Rydberg blockade on a 30-site patch of the triangular lattice, at detuning Δ = 0

30 atoms sit on a triangular grid of spacing 1 (dots are empty):
 .   .   1   2   .   .
   .   3   4   5   .   .
 6   7   8   9  10   .
  11  12  13  14  15   .
 .  16  17  18  19  20
   .  21  22  23  24  25
 .   .  26  27  28   .
   .   .  29  30   .   .
A radius of 1.9 blockades 122 pairs. No such pair may be doubly excited. In units of half the Rabi frequency, H = −Σ σˣᵢ − Δk on the allowed configurations, where k counts excited atoms and Δ = 0. Bound the lowest energy E₀.

Bounds, including those on Hψ/ψ, ⟨k⟩ and the cliques' levels, are rounded outwards (lower ones down, upper ones up). Widths come from the printed bounds.

Keeping the blockade only inside the cliques {1,2,4,5}, {3,8}, {6,7,11,12}, {9,10,14,15}, {13,16,17,22}, {18,21}, {19,20,24,25}, {23,26}, {27,28,29,30} enlarges the space, which can only lower the energy. Each clique is then a superatom whose drive grows as √size, with lowest level −√4 = −2 and −√2 > −1.415, so E₀ ≥ −6×2 − 3×1.415 = −16.245.

Off-diagonal elements are ≤ 0, so E₀ ≥ min Hψ/ψ for any ψ > 0 (Barta). The N(k) configurations with k excitations leave at most F(k) atoms free to be excited. Take ψ = 0.55ᵏ. Then Hψ/ψ (last column) is lowest for an excited set that leaves the most free:
k | N | such a set | its free atoms | F | −k/0.55 − 0.55F ≥
0 | 1 | {} | {1…30} | 30 | −16.5
1 | 30 | {6} | {1,2,4,5,8,9,10,13…30} | 25 | −15.57
2 | 313 | {1,6} | {9,10,13…30} | 20 | −14.64
3 | 1438 | {2,6,8} | {10,15,16,18…30} | 16 | −14.26
4 | 3069 | {2,6,8,10} | {16,18,20…30} | 13 | −14.43
5 | 2972 | {2,6,8,10,16} | {18,20,23…30} | 10 | −14.6
6 | 1271 | {2,6,8,10,16,18} | {20,25,26,28,29,30} | 6 | −14.21
7 | 250 | {2,6,8,10,16,18,20} | {26,28,29,30} | 4 | −14.93
8 | 34 | {2,6,8,10,16,18,20,26} | {28} | 1 | −15.1
9 | 2 | {2,6,8,10,16,18,20,26,28} | {} | 0 | −16.37
So this ψ gives E₀ ≥ −16.50. From above, ψ = 0.45ᵏ weights the rows by N×0.2025ᵏ, mostly k = 0 (2.6%), k = 1 (15.9%), k = 2 (33.7%), k = 3 (31.3%), k = 4 (13.5%) and k = 5 (2.7%). The unrounded weights give ⟨k⟩ ≥ 2.4615, so E₀ ≤ −(2/0.45)⟨k⟩ ≤ −10.94.

Now let ψ be any function of k. Barta gives E₀ ≥ −14.49 if every ratio r(k) = ψ(k+1)/ψ(k) has F(k)r(k) ≤ 14.49 − k/r(k−1). Rounding each down:
  r(0) = 14.49/30 → 0.483
  r(1) = (14.49 − 1/0.483)/25 → 0.4967
  r(2) = (14.49 − 2/0.4967)/20 → 0.5231
  r(3) = (14.49 − 3/0.5231)/16 → 0.5471
  r(4) = (14.49 − 4/0.5471)/13 → 0.5522
  r(5) = (14.49 − 5/0.5522)/10 → 0.5435
  r(6) = (14.49 − 6/0.5435)/6 → 0.575
  r(7) = (14.49 − 7/0.575)/4 → 0.579
  r(8) = (14.49 − 8/0.579)/1 → 0.673
and finally 14.49 − 9/0.673 ≈ 1.1 ≥ 0. This is a tridiagonal eigenproblem with squared off-diagonals (k+1)F(k) = 30, 50, 60, 64, 65, 60, 42, 32, 9. Rayleigh's upper bound replaces F(k) by its mean (k+1)N(k+1)/N(k), giving 30, 2²×313/30 ≈ 41.7, 3²×1438/313 ≈ 41.3, 4²×3069/1438 ≈ 34.1, 5²×2972/3069 ≈ 24.2, 6²×1271/2972 ≈ 15.4, 7²×250/1271 ≈ 9.64, 8²×34/250 ≈ 8.70, 9²×2/34 ≈ 4.76.

Or each excited atom brings its own factor:
atoms | neighbours | factor | true occupation ≈
6, 25 | 6: {3,7,11,12} | 0.59 | 0.23
1, 30 | 1: {2,3,4,5,8} | 0.39 | 0.13
2, 29 | 2: {1,3,4,5,9} | 0.59 | 0.16
11, 20 | 11: {6,7,8,12,16,17} | 0.59 | 0.10
5, 26 | 5: {1,2,4,8,9,10,14} | 0.59 | 0.07
10, 21 | 10: {4,5,9,13,14,15,19} | 0.59 | 0.14
15, 16 | 15: {9,10,14,18,19,20,24} | 0.59 | 0.12
3, 28 | 3: {1,2,4,6,7,8,9,12} | 0.59 | 0.06
7, 24 | 7: {3,4,6,8,11,12,13,16} | 0.39 | 0.05
4, 27 | 4: {1,2,3,5,7,8,9,10,13} | 0.39 | 0.04
8, 23 | 8: {1,3,4,5,7,9,11,12,13,14,17} | 0.59 | 0.07
9, 22 | 9: {2,3,4,5,8,10,12,13,14,15,18} | 0.39 | 0.03
12, 19 | 12: {3,6,7,8,9,11,13,16,17,18,21} | 0.39 | 0.02
14, 17 | 14: {5,8,9,10,13,15,17,18,19,20,23} | 0.39 | 0.04
13, 18 | 13: {4,7,8,9,10,12,14,16,17,18,19,22} | 0.59 | 0.06
Of the 9380 configurations, none is worse than the first of these three:
  {1,7,9,17,19,27} excited, none free: −6/0.39 ≥ −15.385
  {1,7,9,17,19,30} excited, none free: −6/0.39 ≥ −15.385
  {1,7,9,17,24,30} excited, none free: −6/0.39 ≥ −15.385
So E₀ ≥ −15.385, against −16.50 with one factor.

Barta's and Rayleigh's bounds, each optimized separately, with parameters counted after symmetry and widths relative to the 11.3453 that driving provably gains:
  ψ(k), from the two tridiagonal eigenvalues (9 parameters): [−14.4891, −10.9966], 31%
  a factor per excited atom (15 parameters): [−15.2971, −11.2515], 36%
  × a function of k (23 parameters, 0.2 s): [−13.5565, −11.2711], 20%
  × a factor per free atom (38 parameters, 0.4 s): [−11.8436, −11.3363], 4.5%
  × pair factors at distance 2 in the blockade graph (127 parameters, 12 s): [−11.4806, −11.3431], 1.2%
  eigenvector (all 9380 configurations): [−11.3454, −11.3453]

Eigenvectors also give E₀ ≥ −10.7103 at Δ = −0.25 and −12.0525 at 0.25. By concavity in Δ, the ground state's ⟨k⟩ lies between 4(11.3453 − 10.7103) = 2.54 and 4(12.0525 − 11.3453) = 2.8288.